Ground-state bootstrap of three planar rotors with ferromagnetic coupling

The angles φⱼ have period 2π, and nⱼ = −i ∂/∂φⱼ has no cut-off. H = n₁² + n₂² + n₃² + V, with
  V = −4 cos(φ₁ − φ₂) − cos 2φ₂ − 4 cos(φ₂ − φ₃) − 2 cos 2φ₃.
Bound the ground energy E₀ on both sides.

Bounds are rounded outwards (lower ones down, upper ones up). Gaps and growth factors come from the printed numbers.

The ground state is invariant under (φ₁, φ₂, φ₃) → (−φ₁, −φ₂, −φ₃) and (φ₁, φ₂, φ₃) → (φ₁ + π, φ₂ + π, φ₃ + π). For an angle θ, write i[H, θ] = 2κm with [θ, m] = i, and V′ = i[m, V]. The stationarity of m sin tθ is the recursion 2κt⟨m cos tθ m⟩ = ⟨V′ sin tθ⟩ − ½κt³⟨cos tθ⟩. For instance, at t = 1:
  θ = φ₁ − φ₂: κ = 2, m = 0.5n₁ − 0.5n₂, V′ = 4 sin(φ₁ − φ₂) − sin 2φ₂ − 2 sin(φ₂ − φ₃)
    ⟨m cos θ m⟩ = 0.5 + 0.125⟨cos(φ₁ + φ₂)⟩ + 0.25⟨cos(φ₁ − φ₃)⟩ − 0.25⟨cos(φ₁ − φ₂)⟩ − 0.5⟨cos(2φ₁ − 2φ₂)⟩ − 0.25⟨cos(φ₁ − 2φ₂ + φ₃)⟩ − 0.125⟨cos(φ₁ − 3φ₂)⟩
  θ = 2φ₂: κ = 4, m = 0.5n₂, V′ = −2 sin(φ₁ − φ₂) + sin 2φ₂ + 2 sin(φ₂ − φ₃)
    ⟨m cos θ m⟩ = (1 + 2⟨cos(φ₁ + φ₂)⟩ − 4⟨cos 2φ₂⟩ + 2⟨cos(φ₂ + φ₃)⟩ − 2⟨cos(φ₁ − 3φ₂)⟩ − ⟨cos 4φ₂⟩ − 2⟨cos(3φ₂ − φ₃)⟩)/16
  θ = φ₂ − φ₃: κ = 2, m = 0.5n₂ − 0.5n₃, V′ = −2 sin(φ₁ − φ₂) + sin 2φ₂ + 4 sin(φ₂ − φ₃) − 2 sin 2φ₃
    ⟨m cos θ m⟩ = 0.5 + 0.25⟨cos(φ₁ − φ₃)⟩ + 0.375⟨cos(φ₂ + φ₃)⟩ − 0.25⟨cos(φ₂ − φ₃)⟩ − 0.25⟨cos(φ₁ − 2φ₂ + φ₃)⟩ − 0.125⟨cos(3φ₂ − φ₃)⟩ − 0.5⟨cos(2φ₂ − 2φ₃)⟩ − 0.25⟨cos(φ₂ − 3φ₃)⟩

For a real periodic F, H is the local energy ε = (H exp F)/exp F plus a positive form in the operators ∂ⱼ − ∂ⱼF. Take
  F = 0.7 cos(φ₁ − φ₂) + 0.2 cos 2φ₂ + 0.5 cos(φ₂ − φ₃) + 0.4 cos 2φ₃
  ∂₁F = −0.7 sin(φ₁ − φ₂)
  ∂₂F = 0.7 sin(φ₁ − φ₂) − 0.4 sin 2φ₂ − 0.5 sin(φ₂ − φ₃)
  ∂₃F = 0.5 sin(φ₂ − φ₃) − 0.8 sin 2φ₃
  ε = −1.14 − 0.28 cos(φ₁ + φ₂) − 0.35 cos(φ₁ − φ₃) − 2.6 cos(φ₁ − φ₂) − 0.2 cos 2φ₂ − 0.6 cos(φ₂ + φ₃) − 3 cos(φ₂ − φ₃) − 0.4 cos 2φ₃ + 0.49 cos(2φ₁ − 2φ₂) + 0.35 cos(φ₁ − 2φ₂ + φ₃) + 0.28 cos(φ₁ − 3φ₂) + 0.08 cos 4φ₂ + 0.2 cos(3φ₂ − φ₃) + 0.25 cos(2φ₂ − 2φ₃) + 0.4 cos(φ₂ − 3φ₃) + 0.32 cos 4φ₃
A sum of squares proves ε ≥ −6.9, so E₀ ≥ −6.9. With more harmonics,
  F = 0.94 cos(φ₁ − φ₂) + 0.05 cos 2φ₂ + 0.35 cos(φ₂ + φ₃) + 0.78 cos(φ₂ − φ₃) + 0.22 cos 2φ₃ − 0.06 cos(2φ₁ − 2φ₂)
  ε = −1.7307 + 0.012 cos 2φ₁ − 0.094 cos(φ₁ + φ₂) − 0.329 cos(φ₁ + φ₃) − 0.7332 cos(φ₁ − φ₃) − 1.8944 cos(φ₁ − φ₂) − 0.8 cos 2φ₂ + 0.2788 cos(φ₂ + φ₃) − 2.629 cos(φ₂ − φ₃) − 1.12 cos 2φ₃ + 0.042 cos(2φ₁ − φ₂ + φ₃) + 0.0936 cos(2φ₁ − φ₂ − φ₃) + 0.4036 cos(2φ₁ − 2φ₂) + 0.7332 cos(φ₁ − 2φ₂ + φ₃) + 0.329 cos(φ₁ − 2φ₂ − φ₃) + 0.094 cos(φ₁ − 3φ₂) + 0.005 cos 4φ₂ + 0.035 cos(3φ₂ + φ₃) + 0.078 cos(3φ₂ − φ₃) + 0.1225 cos(2φ₂ + 2φ₃) + 0.6084 cos(2φ₂ − 2φ₃) + 0.154 cos(φ₂ + 3φ₃) + 0.3432 cos(φ₂ − 3φ₃) + 0.0968 cos 4φ₃ − 0.2256 cos(3φ₁ − 3φ₂) − 0.0936 cos(2φ₁ − 3φ₂ + φ₃) − 0.042 cos(2φ₁ − 3φ₂ − φ₃) − 0.012 cos(2φ₁ − 4φ₂) + 0.0144 cos(4φ₁ − 4φ₂)
Now ε ≥ −6.45, so E₀ ≥ −6.45.

At level L, an operator O combines products of up to L of V's exponentials, and of up to L − 1 with one nⱼ. Every state has ⟨O†O⟩ ≥ 0, and the ground state is stationary and has ⟨O†[H, O]⟩ ≥ 0 too. The least and greatest ⟨H⟩ that they allow bound E₀, by exactly checked semidefinite duals. The gap is from the lower bound to the best trial energy, relative to the energy gained from V, −E₀ ≈ 5.48.

L | operators | lower, from ⟨O†O⟩ alone | lower | upper | gap | seconds
1 | 12 | −6.08 | −5.98 | none | 0.091 | 0.06
2 | 64 | −5.536 | −5.505 | −2.68 | 0.0038 | 6

Trial states give E₀ ≤ −5.21 (a product state) and E₀ ≤ −5.484 (all |nⱼ| ≤ 9). With constraints left out at level 2:

restriction | lower | distance from the best trial energy grows by
no exponential multiplies an nⱼ | −5.61 | ×6.0
only multiples of one term's angle | −5.526 | ×2.0
⟨O†[H, O]⟩ ≥ 0 only at level 1, stationarity kept | −5.531 | ×2.2
no product of two exponentials | −5.567 | ×4.0
no new operator uses 2φ₃ | −5.540 | ×2.7

The constraints bound other means too. The last two columns are uncertified.

mean of | certified at level 2, with ⟨H⟩ ≤ the trial energy | an optimum of ⟨O†O⟩ ≥ 0 at level 1 | product state
cos(φ₁ − φ₂) | [0.752, 0.770] | 0.77 | 0.72
cos(φ₂ − φ₃) | [0.788, 0.803] | 0.80 | 0.78
cos 2φ₂ | [0.504, 0.547] | 0.53 | 0.62
cos 2φ₃ | [0.545, 0.584] | 0.59 | 0.61
n₁² | [0.516, 0.586] | 0.43 | 0.60
n₁n₂ | [−0.282, −0.240] | −0.20 | 0 within 10⁻⁴
n₃² | [0.887, 0.973] | 0.73 | 0.99

Second-order perturbation theory gives −8.63, which is provably too low. The harmonic approximation min V + ½Σω, with min V ≈ −11 and ω ≈ 2.04, 4.30, 5.78, gives −4.94, which is provably too high.